Band minimum with anisotropic spin–orbit coupling, in a rectangular lattice with plane group p2gg

A spin-½ particle in the infinite plane has H = p² + p₁σy − 0.5 p₂σx + V, where p₁ and p₂ are the components of −i∇ along ∇x and across it (on the side of ∇y), and

V = 2.5 C₁ + 2 C₂ + C₃
C₁ = cos x cos y
C₂ = sin 2x sin y
C₃ = cos 2y

The coordinates are the phases bᵢ·r of the cell's reciprocal basis, so ∇² = ∂x² + 1.5∂y², with energies in units of ħ²b₁²/2m. Reciprocal vectors G = (h, j) have integer entries, and |G|² = h² + 1.5j². Bound its least energy E₁ over all Bloch vectors.

Bounds are rounded outwards (lower ones down, upper ones up), and squared distances are rounded up. Percentages come from the printed numbers.

Term by term V ≥ −(2.5×1 + 2×1 + 1×1) = −5.5, and subdividing the cell proves V ≥ v = −3.28. First bound E₀, the least energy of p² + V, whose eigenfunction is positive and so fully symmetric.

function | t = p² | mean square
f₁ = 1 | 0 | 1
f₂ = cos x cos y | 2.5 | 1/4
f₃ = cos 2x | 4 | 1/2
f₄ = sin 2x sin y | 5.5 | 1/4
f₅ = cos 2y | 6 | 1/2
f₆ = sin x sin 2y | 7 | 1/4
f₇ = cos 2x cos 2y | 10 | 1/4
f₈ = cos x cos 3y | 14.5 | 1/4
f₉ = sin 3x sin 2y | 15 | 1/4

C₁f₁ = f₂
C₂f₁ = f₄
C₃f₁ = f₅
Vf₁ = 2.5 f₂ + 2 f₄ + f₅
C₁f₂ = (1/4) f₁ + (1/4) f₃ + (1/4) f₅ + (1/4) f₇
C₂f₂ = (1/4) f₆ + (1/4) f₉
C₃f₂ = (1/2) f₂ + (1/2) f₈
Vf₂ = 0.625 f₁ + 0.5 f₂ + 0.625 f₃ + 0.625 f₅ + 0.5 f₆ + 0.625 f₇ + 0.5 f₈ + 0.5 f₉

Orthogonal to f₁ and f₂, p² + V ≥ t + v ≥ 4 − 3.28 = 0.72. So E = −0.853 is a lower bound if the Schur complement of p² + V − E on f₁ and f₂ is nonnegative. Each other function lowers that by at most the product of its couplings over t + v − E, which leaves [[a, b], [b, c]], with
a = 0.853 − 1/3.073 − 0.5/3.573 ≥ 0.3876
c = 0.96325 − 0.1953125/1.573 − 0.1953125/3.573 − 0.0625/4.573 − (25/256)/7.573 − 0.0625/12.073 − 0.0625/12.573 ≥ 0.7477
|b| = |0.625 − 0.3125/3.573| ≤ 0.5376
As a > 0 and ac ≥ b², E₀ ≥ −0.853. From above, f₁ + u f₂ has energy (1.25 u + 0.75 u²)/(1 + 0.25 u²), and u = −0.72 gives E₀ ≤ −0.452. More functions give −0.6878 ≤ E₀ ≤ −0.6877.

Without V the least energy is min [p² − |p|] = −0.25, so E₁ ≥ −3.530. Multiplying the minimizing spinor plane wave by that eigenfunction gives E₁ ≤ E₀ − 0.25 ≤ −0.937. Completing squares, H = (p₁ + 0.5σy)² + (p₂ − 0.25σx)² − 0.3125 + V. A gauge field, even a matrix one, can't bring the kinetic energy below that of the spinor's modulus, so this diamagnetic inequality gives E₁ ≥ E₀ − 0.3125 ≥ −1.001. Or give a share s of p² to the spin terms and the rest to V, and add the two parts' least energies. These rows include the best of s = 0.1, 0.2, …, 0.9:

s | spin part ≥ | lattice part ≥ | E₁ ≥
0.3 | −0.834 | −0.882 | −1.716
0.5 | −0.500 | −1.084 | −1.584
0.7 | −0.358 | −1.411 | −1.769

V's symmetries, with the spin turned to match, and time reversal leave 1/4 of the zone, a quadrilateral with corners Γ = (0, 0), X = (1/2, 0), Y = (0, 1/2) and S = (1/2, 1/2). Keep 230 spinor waves, and use H ≥ p² − |p| − 3.28 on the rest, with |p| ≥ |G| − max |k|, in a Schur complement at energy 0.7, to get a lower matrix. Cut the domain into cells, and let μ be the lower matrix's least eigenvalue at k, which is at most the lowest band there. For any point c, μ − |k − c|² is concave in k, so its least value at the corners bounds the whole cell. With rounded entries, eight triangles give E₁ ≥ −0.966:

corners | μ there | c | squared distance to c | least difference
Γ, Y, S | −0.809, −0.816, −0.776 | (0.21, 0.25) | 0.138, 0.138, 0.178 | −0.954
Γ, (1/4, 0), (1/4, 1/4) | −0.809, −0.926, −0.886 | (0.25, 0.07) | 0.070, 0.008, 0.049 | −0.935
(1/4, 0), (3/8, 1/8), (1/4, 1/4) | −0.926, −0.942, −0.886 | (0.34, 0.09) | 0.021, 0.004, 0.047 | −0.947
(1/4, 0), X, (3/8, 1/8) | −0.926, −0.961, −0.942 | (0.44, 0.02) | 0.037, 0.005, 0.021 | −0.966
(1/4, 1/4), (3/8, 1/8), (1/2, 1/4) | −0.886, −0.942, −0.912 | (0.39, 0.14) | 0.038, 0.001, 0.031 | −0.943
(1/4, 1/4), (1/2, 1/4), S | −0.886, −0.912, −0.776 | (0.43, 0.25) | 0.033, 0.005, 0.099 | −0.919
(3/8, 1/8), X, (1/2, 1/8) | −0.942, −0.961, −0.948 | (0.47, 0.03) | 0.023, 0.003, 0.015 | −0.965
(3/8, 1/8), (1/2, 1/8), (1/2, 1/4) | −0.942, −0.948, −0.912 | (0.46, 0.12) | 0.008, 0.002, 0.027 | −0.950

Ritz's value at about (0.477, 0), found by the bisection below, gives E₁ ≤ −0.960790. The slack is the distance to the best upper bound, as a share of E₀ − E₁ ≈ 0.273. Now bisect the worst cell repeatedly, each half keeping its parent's bound if that is better. Here the corner values and distances aren't rounded.

method | E₁ ≥ | slack | time
diamagnetic | −1.001 | 15% | –
sharing, s = 0.5 | −1.584 | 228% | –
two triangles | −0.995 | 13% | 0.1 s
eight triangles | −0.9638 | 1.1% | 0.7 s
30 triangles | −0.960798 | 0.0029% | 2.8 s

So −0.960798 ≤ E₁ ≤ −0.960790. At Γ the band is at least −0.809, so the minimum isn't there. The spin terms gain between 1.09 and 1.10 times what they do without V. At other couplings:

spin–orbit terms times | E₀ − E₁ | without V | a near-best k
0.5 | [0.067, 0.068] | 0.063 | (0.25, 0)
1 | [0.272, 0.274] | 0.250 | (0.48, 0)
1.5 | [0.609, 0.610] | 0.563 | (0.24, 0)